The saturation field of the Hubbard model on a chain with four-rings and four sites per cell

Spin-½ electrons move on an infinite one-dimensional lattice with sites A, B, C and D in each cell. Each cell's bonds, with the far end's cell offset in brackets, are of five types:
  α: A–B
  β: A–D, B–C(1)
  γ: B–C, A–D(1)
  δ: C–D
  ζ: D–C(1)
Coordination numbers are 3 for A and B, and 4 for C and D.

  H = −Σ_bonds t T_ij + Σ_sites U d_i,

with T_ij = Σ_σ (c†_iσ c_jσ + h.c.), n_i = n_i↑ + n_i↓ and d_i = n_i↑ n_i↓. Here t = 1 and U = 6. There is n = 1 electron per site. A field adds −ω times the total Sᶻ. What is the least ω = ω_c at which the state with all spins up is a ground state?

Bounds are rounded outwards (lower ones down, upper ones up), and Lanczos's values of Δ up; a tiny safety margin can shift even round values. Percentages come from the printed bounds.

A lower bound on ω_c. The polarized state cannot hop, and is an eigenstate of H with energy 0 per site. If one flipped spin changes H by Δ, a dilute gas of them wins for ω < −Δ. Apply S⁻_A − S⁻_B + 2 S⁻_C − 2 S⁻_D, summed over the cells R with phase exp(ikR) at k = 0. Lanczos's recursion from this state has the diagonal elements 0, 6, 11790/1969, ≈5.9176, ≈5.8973 and squared couplings 14.4, 1969/90, ≈9.7520, ≈13.102. Numbers marked ≈ are rounded from exact fractions, which the later steps use. Two vectors give Δ = 3 − √(9 + 14.4) ≤ −1.8373, and further ones −2.4555, −2.5661 and −2.5949.
A larger basis has every configuration, up to translation, that H reaches in a few steps from a flip within one site. With 152 of them, the lowest Δ is about −2.607 at k = 0, −2.566 at π/6, −2.445 at π/3, −2.251 at π/2, −1.999 at 2π/3, −1.708 at 5π/6 and −1.454 at π. At k = 0 the proved bounds are:
steps | configurations | ω_c is at least
1 | 18 | 1.8448
2 | 38 | 2.4676
3 | 56 | 2.5791
4 | 72 | 2.5997
6 | 104 | 2.6067
9 | 152 | 2.6073
Going on to 200 configurations adds nothing at this precision.
The flip can also fall apart. A hole at k = 0 changes H by at most −3.5615, and a distant down electron at k = 0 by at most 2.4385, so ω_c ≥ 1.123, which is no better.

An upper bound. Spread the terms of one cell of H − ωSᶻ − μ Σ n_i over equivalent places in a cluster operator h, or in several (I, II, …). The whole is then a positive sum of symmetric copies of these, so if all spins up is lowest in each, it is an exact ground state. The table has the least ω for which this was proved, with each type of term's total shared equally and with the shares optimized. In equal sharing, each of several clusters counts once for every symmetric copy that it has per cell. The equivalent sites are A ~ B and C ~ D. Sites are named by position, so B1 is site B of cell 1.
row | sites | bonds | equal weights | optimized | excess over 2.6073 | seconds
(a) | A0 B0 D0; A0 C1 D1; A0 D0 C1 | 1α 1β; 1γ 1δ; 1β 1ζ | 7.299 | 3.962 | 52% | 0.4
(b) | A0 B0 C0 D0; A0 B0 D0 C1 | 1α 1β 1γ 1δ; 1α 2β 1ζ | 4.508 | 3.734 | 43% | 0.3
(c) | A0 B0 C0 D0; A0 A1 D1 C2 | 1α 1β 1γ 1δ; 1β 1γ 1ζ | 4.383 | 3.687 | 41% | 0.4
(d) | A0 B0 C0 D0 C1 | 1α 2β 1γ 1δ 1ζ | 3.929 | 3.343 | 28% | 0.3
(e) | A0 B0 C0 D0 C1 D1 | 1α 2β 2γ 2δ 1ζ | 3.681 | 3.133 | 20% | 0.7
(f) | A0 B0 D0 A1 B1 C1 D1 | 2α 3β 2γ 1δ 1ζ | 3.627 | 3.096 | 19% | 4
(g) | A0 B0 C0 D0 B1 C1 D1 | 1α 2β 3γ 2δ 1ζ | 4.376 | 2.998 | 15% | 4

Row (b), with sites numbered from 1 as listed, has bonds α 12, β 14, γ 23, δ 34 in I and α 12, β 13 24, ζ 34 in II. At ω = 3.74 and μ = 2.15, take
  h on I = −0.7 T_12 − 0.328 T_14 − 2 T_23 − T_34 + 1.075 d_1 + 6.808 d_2 + 4.668 d_3 + 1.397 d_4 − 0.176 n_1 − 3.042 n_2 − 1.972 n_3 − 0.337 n_4 − 1.059 Sᶻ_1 − 3.494 Sᶻ_2 − 2.687 Sᶻ_3 − 1.325 Sᶻ_4.
  h on II = −0.3 T_12 − 1.672(T_13 + T_24)/2 − T_34 + 4.117(d_1 + d_2)/2 + 5.935(d_3 + d_4)/2 − 1.082(n_1 + n_2)/2 − 1.991(n_3 + n_4)/2 − 2.927(Sᶻ_1 + Sᶻ_2)/2 − 3.468(Sᶻ_3 + Sᶻ_4)/2.
All spins up has −9.8095 and −6.2705. With Sᶻ lower by ½, 1, 3/2, … the lowest levels exceed that by about 0.11, 0.004, 0.65, 1.15, 2.39, 3.05, 6.80, 8.57 on I; 0.08, 0.002, 0.72, 1.23, 2.24, 3.05, 4.86, 6.40 on II. So ω_c ≤ 3.74. The table's 3.734 has a separate certificate, not shown, with less rounded coefficients.

Row (d) has bonds α 12, β 14 25, γ 23, δ 34, ζ 45. At ω = 3.35 and μ = 3, take
  h = −T_12 − 0.458 T_14 − 1.542 T_25 − 2 T_23 − T_34 − T_45 + 1.184 d_1 + 10.816 d_2 + 3.928 d_3 + 4.784 d_4 + 3.288 d_5 − 0.592 n_1 − 5.408 n_2 − 1.964 n_3 − 2.392 n_4 − 1.644 n_5 − 1.414 Sᶻ_1 − 5.286 Sᶻ_2 − 2.469 Sᶻ_3 − 2.177 Sᶻ_4 − 2.054 Sᶻ_5.
All spins up has −18.7. The levels exceed that by about 0.65, 0.005, 1.21, 1.43, 3.15, 3.28, 6.06, 6.19, 11.62, 13.40. So ω_c ≤ 3.35. The table's 3.343 has a separate certificate.

Row (e) has bonds α 12, β 14 25, γ 16 23, δ 34 56, ζ 45. At ω = 3.14 and μ = 3, take
  h = −T_12 − 2(T_14 + T_25)/2 − 2(T_16 + T_23)/2 − (T_34 + T_56)/2 − T_45 + 12(d_1 + d_2)/2 + 2.644(d_3 + d_6)/2 + 9.356(d_4 + d_5)/2 − 6(n_1 + n_2)/2 − 1.322(n_3 + n_6)/2 − 4.678(n_4 + n_5)/2 − 6.28(Sᶻ_1 + Sᶻ_2)/2 − 2.431(Sᶻ_3 + Sᶻ_6)/2 − 3.849(Sᶻ_4 + Sᶻ_5)/2.
All spins up has −18.28. The levels exceed that by about 0.49, 0.004, 0.78, 0.74, 2.11, 2.22, 4.43, 4.54, 7.07, 7.79, 11.17, 12.56. So ω_c ≤ 3.14. The table's 3.133 has a separate certificate.

Row (g) is best, and equal weights reach only 3.627. Result: 2.6073 ≤ ω_c ≤ 2.998. So no larger complex can lie more than 0.3907 per flip below the best of the trial states. The upper bound comes from row (g), by a separate certificate that is not shown.